Testing a local energy checked on a grid for a three-term power-law potential in five dimensions

(a) A particle in five dimensions has H = −∇² + V with V = 4r⁴ − 4/r + 8/r² (ħ²/2m = 1). E₀ is its lowest energy with angular momentum ℓ = 2. Writing ψ = r²Yf(r), with Y a spherical harmonic, makes f a radial function in 9 dimensions, with ∇²f = f″ + 8f′/r and weight r⁸. Let C be the least value of Hξ/ξ at r = 1/2, 1, 3/2 and 2, where ξ > 0 stands for f and has −ξ′/ξ = 4r − 1. Prove or refute the claim E₀ ≥ C.
(b) As in (a), with V = 4r⁴ − 6/r + 8/r² and −ξ′/ξ = r² + 2r.

Bounds are rounded outwards (lower ones down, upper ones up), and in the proof C is rounded towards E₀. Gaps and percentages come from the rounded numbers as printed.

(a) The local energy is 4r⁴ − 4/r + 8/r² + (36 − 8/r) − (16r² − 8r + 1) = 4r⁴ − 16r² + 8r + 35 − 12/r + 8/r², with the values
  r = 1/2: 1/4 − 4 + 4 + 35 − 24 + 32 = 173/4
  r = 1: 4 − 16 + 8 + 35 − 12 + 8 = 27
  r = 3/2: 81/4 − 36 + 12 + 35 − 8 + 32/9 = 965/36
  r = 2: 64 − 64 + 16 + 35 − 6 + 2 = 47
so C = 965/36 < 26.806. But at r = 4/3 it is 1024/81 − 256/9 + 32/3 + 35 − 9 + 9/2 = 4109/162, which is lower, so Barta's inequality with ξ does not give C.

For real W(r), integrating ‖f′ + Wf‖² by parts gives H = A†A + U, with A = d/dr + W and U = V + div W − W², where div W = W′ + 8W/r (it is enough to treat f that vanish near r = 0). As A†A ≥ 0, E₀ ≥ inf U, and a number lies under U if the difference can be written with no negative term. With W = kr² + br + a/r, U = (4 − k²)r⁴ − 2bkr³ − b²r² + (10k − 2ak)r + 9b − 2ab − 4/r + (−a² + 7a + 8)/r², and inf U is largest near a = −0.625, b = 1.79 and k = 1.39. For W = 23r²/16 + 27r/16 − 9/(16r),
  div W = 115r/8 + 243/16 − 63/(16r²) and W² = 529r⁴/256 + 621r³/128 + 729r²/256 − 207r/128 − 243/128 + 81/(256r²)
  U = 495r⁴/256 − 621r³/128 − 729r²/256 + 2047r/128 + 2187/128 − 4/r + 959/(256r²)
  r²(U − 6925/256) = 495r⁶/256 − 621r⁵/128 − 729r⁴/256 + 2047r³/128 − 2551r²/256 − 4r + 959/256 = (r − 1)²[(r − 7/5)²(495r²/256 + 567r/128 + 477/256) + 37r/3200 + 69/800] + 1/128 ≥ 0
so E₀ ≥ 6925/256 > 27.050. That exceeds C, so the claim is true here.

Upper bound. The mean energy of any trial state is at least E₀. The state f = r e^(−a²r²/2) has ⟨rⁿ⁺²⟩/⟨rⁿ⟩ = (n + 11)/(2a²) and ⟨r⟩ = 256/(63√π·a), and kinetic energy 67a²/18. So ⟨H⟩ = 67a²/18 + 143/a⁴ − 1024a/(315√π) + 16a²/9, which has a minimum near a = 1.96, and a = 2 gives E₀ ≤ 134/9 + 143/16 − 2048/(315√π) + 64/9 < 27.270.

So 27.050 ≤ E₀ ≤ 27.270, a gap of 1.1% of the height above the bottom of the well (19.2). Numerically (uncertified) E₀ ≈ 27.1221. On the same scale the lower bound misses it by 0.38%, and the upper by 0.77%. C ≈ 26.8056 lies below the numerical E₀ by 1.6% of that scale.

(b) The local energy is 4r⁴ − 6/r + 8/r² + (10r + 18) − (r⁴ + 4r³ + 4r²) = 3r⁴ − 4r³ − 4r² + 10r + 18 − 6/r + 8/r², with the values
  r = 1/2: 3/16 − 1/2 − 1 + 5 + 18 − 12 + 32 = 667/16
  r = 1: 3 − 4 − 4 + 10 + 18 − 6 + 8 = 25
  r = 3/2: 243/16 − 27/2 − 9 + 15 + 18 − 4 + 32/9 = 3635/144
  r = 2: 48 − 32 − 16 + 20 + 18 − 3 + 2 = 37
so C = 25. But at r = 4/3 it is 256/27 − 256/27 − 64/9 + 40/3 + 18 − 9/2 + 9/2 = 218/9, which is lower, so Barta's inequality with ξ does not give C.

With W = kr² + br + a/r, U = (4 − k²)r⁴ − 2bkr³ − b²r² + (10k − 2ak)r + 9b − 2ab − 6/r + (−a² + 7a + 8)/r², and inf U is largest near a = −0.557, b = 1.86 and k = 1.35. For W = 34r²/25 + 91r/50 − 13/(25r),
  div W = 68r/5 + 819/50 − 91/(25r²) and W² = 1156r⁴/625 + 3094r³/625 + 8281r²/2500 − 884r/625 − 1183/625 + 169/(625r²)
  U = 1344r⁴/625 − 3094r³/625 − 8281r²/2500 + 9384r/625 + 22841/1250 − 6/r + 2556/(625r²)
  r²(U − 15778/625) = 1344r⁶/625 − 3094r⁵/625 − 8281r⁴/2500 + 9384r³/625 − 1743r²/250 − 6r + 2556/625 = (r − 1)²[(r − 5/4)²(1344r²/625 + 2954r/625 + 13659/128500) + (10201/6425)(r − 1267/808)²] + 49/2500 ≥ 0
so E₀ ≥ 15778/625 > 25.244. That exceeds C, so the claim is true here.

Upper bound. The state f = r e^(−a²r²/2) has ⟨rⁿ⁺²⟩/⟨rⁿ⟩ = (n + 11)/(2a²) and ⟨r⟩ = 256/(63√π·a), and kinetic energy 67a²/18. So ⟨H⟩ = 67a²/18 + 143/a⁴ − 512a/(105√π) + 16a²/9, which has a minimum near a = 1.98, and a = 2 gives E₀ ≤ 134/9 + 143/16 − 1024/(105√π) + 64/9 < 25.436.

So 25.244 ≤ E₀ ≤ 25.436, a gap of 0.98% of the height above the bottom of the well (19.5). Numerically (uncertified) E₀ ≈ 25.3391. On the same scale the lower bound misses it by 0.49%, and the upper by 0.50%. C = 25 lies below the numerical E₀ by 1.7% of that scale.